Spin-3/2 Ising model on the three-layer fcc(111) film, with J₁, J₁′, J₁″ and D

The infinite three-layer fcc(111) film consists of the integer points (x, y, z) with x − y ≡ z mod 3 and z = 0, 2 (type A) or 1 (type B), with metric R² = x² + xy + y² + 2z². Each site has a doubled spin S = ±1 or ±3, and H = Σ J SᵢSⱼ + Σ D Sᵢ², counting each pair once, with couplings labelled by symmetry class.

class | R² | example | pairs per site
1 | 3 | (0,0,0) to (1,1,0), A–A | 2
1′ | 3 | (0,0,0) to (1,0,1), A–B | 2
1″ | 3 | (1,0,1) to (0,2,1), B–B | 1

Bound the ground-state energy per site, E₀, for (J₁, J₁′, J₁″, D) = (−6, 2, 3, 3), (−5, −4, 4, 2) and (3, 1, 3, 2).

With spatial averages Q = ⟨S²⟩ and C = ⟨SᵢSⱼ⟩, the energy per site is E = 2J₁C₁ + 2J₁′C₁′ + J₁″C₁″ + (2/3)DQ_A + (1/3)DQ_B. An inequality that holds in every state of a small cluster can be averaged over all the cluster's symmetry images. That makes it a linear constraint on these moments in any configuration, periodic or not. Below, a, b, c, … are the values on a cluster's sites, in order, and brackets give the classes of their pairs. Each step adds a constraint that the last optimum violates, and minimizes E again. The steps were picked from a wider search, with the final certificate known.

For (−6, 2, 3, 3), E = 2Q_A + Q_B − 12C₁ + 4C₁′ + 3C₁″. Term by term, E ≥ −168 at the moments (Q_A, Q_B, C₁, C₁′, C₁″) = (1, 1, 9, −9, −9).
On the pair a (0,0,0), b (1,1,0) [types AA; in class 1], ⟨(b−a)²⟩ = 2Q_A − 2C₁, so L₁ = Q_A − C₁ ≥ 0. It was −8 at the last optimum; now linear programming gives E ≥ −152 at (9, 1, 9, −9, −9).
On (1,0,1), (0,2,1) [types BB; in class 1″], ⟨(a+b)²⟩ = 2Q_B + 2C₁″, so L₂ = Q_B + C₁″ ≥ 0. It was −8; now E ≥ −144 at (9, 9, 9, −9, −9).
On the equilateral triangle a (0,0,0), b (0,−1,1), c (1,0,1) [types ABB; ab, ac in class 1′; bc in 1″], ⟨(a+b+c)²⟩ = Q_A + 2Q_B + 4C₁′ + 2C₁″ ≥ 1, as the sum is odd, so L₃ = −1 + Q_A + 2Q_B + 4C₁′ + 2C₁″ ≥ 0. It was −28; now E ≥ −116 at (9, 9, 9, −2, −9).
On (1,0,1), (2,1,1), (0,2,1) [types BBB; all pairs in class 1″], (a+b+c)² ≥ 1 gives L₄ = −1 + 3Q_B + 6C₁″ ≥ 0. It was −28; now E ≥ −334/3 at (9, 9, 9, −13/3, −13/3).
On the sites of L₃, ab + ac + bc ≥ −9 in all 4³ states, so L₅ = 9 + 2C₁′ + C₁″ ≥ 0. It was −4; now E ≥ −316/3 at (9, 5, 9, −10/3, −7/3).
On the regular tetrahedron a (0,0,0), b (0,−1,1), c (1,0,1), d (−1,1,1) [types ABBB; ab, ac, ad in 1′; bc, bd, cd in 1″], L₆ = ⟨(a+b+c+d)²⟩ = Q_A + 3Q_B + 6C₁′ + 6C₁″ ≥ 0. It was −10; now E ≥ −102 at (9, 5, 9, −5, 1).
The certificate is E + 102 = (5/3)L₁ + L₅ + (1/3)L₆ + (31/3)(9 − C₁), in which no term is negative. From above, a search of periodic cells suggests S = −3 where 3x + z ≡ 1, 4 mod 9; otherwise S = +3 (9-site cell). Per cell SᵢSⱼ sums to 162 over 18, −54 over 18 and −27 over 9 pairs, and the moments are (9, 9, 9, −3, −3), so E₀ = −102.
Relative to the ordering energy (a uniformly random configuration’s energy minus this one’s), 15 + 102 = 117, the gap went 56%, 43%, 36%, 12%, 8.0%, 2.8%, 0, and dropping one constraint reopens it to 11% (L₁), 3.4% (L₅) or 2.8% (L₆). The simpler choice of S = +3 on type A and S = −1 on type B has moments (9, 1, 9, −3, 1), so the certificate's nonzero term is L₅ = 4, and it lies 4 above the lower bound.

For (−5, −4, 4, 2), E = (4/3)Q_A + (2/3)Q_B − 10C₁ − 8C₁′ + 4C₁″. With L₁ to L₆, E ≥ −484/3 at (9, 9, 9, 9, −13/3).
On the sites of L₃, (b+c−a)² ≥ 1 gives L₇ = −1 + Q_A + 2Q_B − 4C₁′ + 2C₁″ ≥ 0. It was −56/3; now E ≥ −124 at (9, 9, 9, 9, 5).
On the sites of L₃, −ab − ac + bc ≥ −9 in all 4³ states, so L₈ = 9 − 2C₁′ + C₁″ ≥ 0. It was −4; now E ≥ −332/3 at (9, 5, 9, 9, 9).
On the sites of L₆, ⟨(b+c+d−2a)²⟩ = 4Q_A + 3Q_B − 12C₁′ + 6C₁″ ≥ 1, so L₉ = −1 + 4Q_A + 3Q_B − 12C₁′ + 6C₁″ ≥ 0. It was −4; now E ≥ −988/9 at (9, 19/3, 9, 9, 9).
The certificate is E + 988/9 = (4/9)L₁ + (8/3)L₈ + (2/9)L₉ + (86/9)(9 − C₁). Take S = −1 where 3x + z ≡ 1 mod 9; otherwise S = −3 (9-site cell). Per cell SᵢSⱼ sums to 162 over 18, 126 over 18 and 45 over 9 pairs, and the moments are (9, 19/3, 9, 7, 5), so E₀ = −988/9.
Relative to the ordering energy, 10 + 988/9 = 1078/9, the gap went 43%, 12%, 0.74%, 0, and dropping one constraint reopens it to 0.74% (L₁), 3.0% (L₈) or 0.74% (L₉). In this structure (0,2,1) and its periodic copies can each change at no cost, and no two share a term, so the residual entropy is at least (1/9) ln 2 per site.

For (3, 1, 3, 2), E = (4/3)Q_A + (2/3)Q_B + 6C₁ + 2C₁′ + 3C₁″. With L₁ to L₉, E ≥ −181/3 at (1, 9, −9, −1/3, −13/3).
On the sites of L₁, ⟨(a+b)²⟩ = 2Q_A + 2C₁, so L₁₀ = Q_A + C₁ ≥ 0. It was −8; now E ≥ −157/3 at (9, 9, −9, −5/3, −13/3).
On (2,−1,0), (0,0,0), (1,1,0) [types AAA; all pairs in class 1], ab + ac + bc ≥ −9 in all 4³ states, so L₁₁ = 3 + C₁ ≥ 0. It was −6; now E ≥ −67/3 at (3, 9, −3, −2/3, −13/3).
On the sites of L₄, ab + ac + bc ≥ −9 in all 4³ states, so L₁₂ = 3 + C₁″ ≥ 0. It was −4/3; now E ≥ −21 at (3, 9, −3, −2, −3).
On the regular tetrahedron a (2,−1,0), b (0,0,0), c (1,1,0), d (1,0,1) [types AAAB; ab, ac, bc in 1; ad, bd, cd in 1′], ⟨(2a+2b+2c+d)²⟩ = 12Q_A + Q_B + 24C₁ + 12C₁′ ≥ 1, so L₁₃ = −1 + 12Q_A + Q_B + 24C₁ + 12C₁′ ≥ 0. It was −52; now E ≥ −731/45 at (103/15, 19/3, −3, −59/45, −3).
On the regular tetrahedron a (0,0,0), b (0,−1,1), c (1,0,1), d (−1,1,1) [types ABBB], add these lines, whose means follow the arrows:
  a² → Q_A
  3(b² + c² + d²) → 9Q_B
  4(ab + ac + ad) → 12C₁′
  6(bc + bd + cd) → 18C₁″
Over 4⁴ states the least sum is 0, so L₁₄ = Q_A + 9Q_B + 12C₁′ + 18C₁″ ≥ 0. It was −88/15; now E ≥ −143/9 at (19/3, 19/3, −3, −7/9, −3).
The certificate is E + 143/9 = (1/198)L₄ + (38/11)L₁₁ + (62/33)L₁₂ + (7/66)L₁₃ + (2/33)L₁₄. Take S = −3 where x + y ≡ 0 mod 2; otherwise S = +3 (6-site cell). Per cell SᵢSⱼ sums to −36 over 12, −36 over 12 and −18 over 6 pairs, and the moments are (9, 9, −3, −3, −3), so −143/9 ≤ E₀ ≤ −15. The gap, (1/198)·8 + (7/66)·8 = 8/9, comes from L₄ = 8 and L₁₃ = 8. The search did not close it.
Relative to the ordering energy, 10 + 15 = 25, the gap went 181%, 149%, 29%, 24%, 5.0%, 3.6%, and dropping one constraint widens it to 3.7% (L₄), 36% (L₁₁), 14% (L₁₂), 24% (L₁₃) or 5.0% (L₁₄). The simpler choice of S = +1 on type A and S = −3 on type B has moments (1, 9, 1, −3, 9), so the certificate's nonzero terms are L₄ = 80, L₁₁ = 4, L₁₂ = 12, L₁₃ = 8 and L₁₄ = 208, and it lies (1/198)·80 + (38/11)·4 + (62/33)·12 + (7/66)·8 + (2/33)·208 = 452/9 above the lower bound.

The searches whose results were kept took 0.5 s.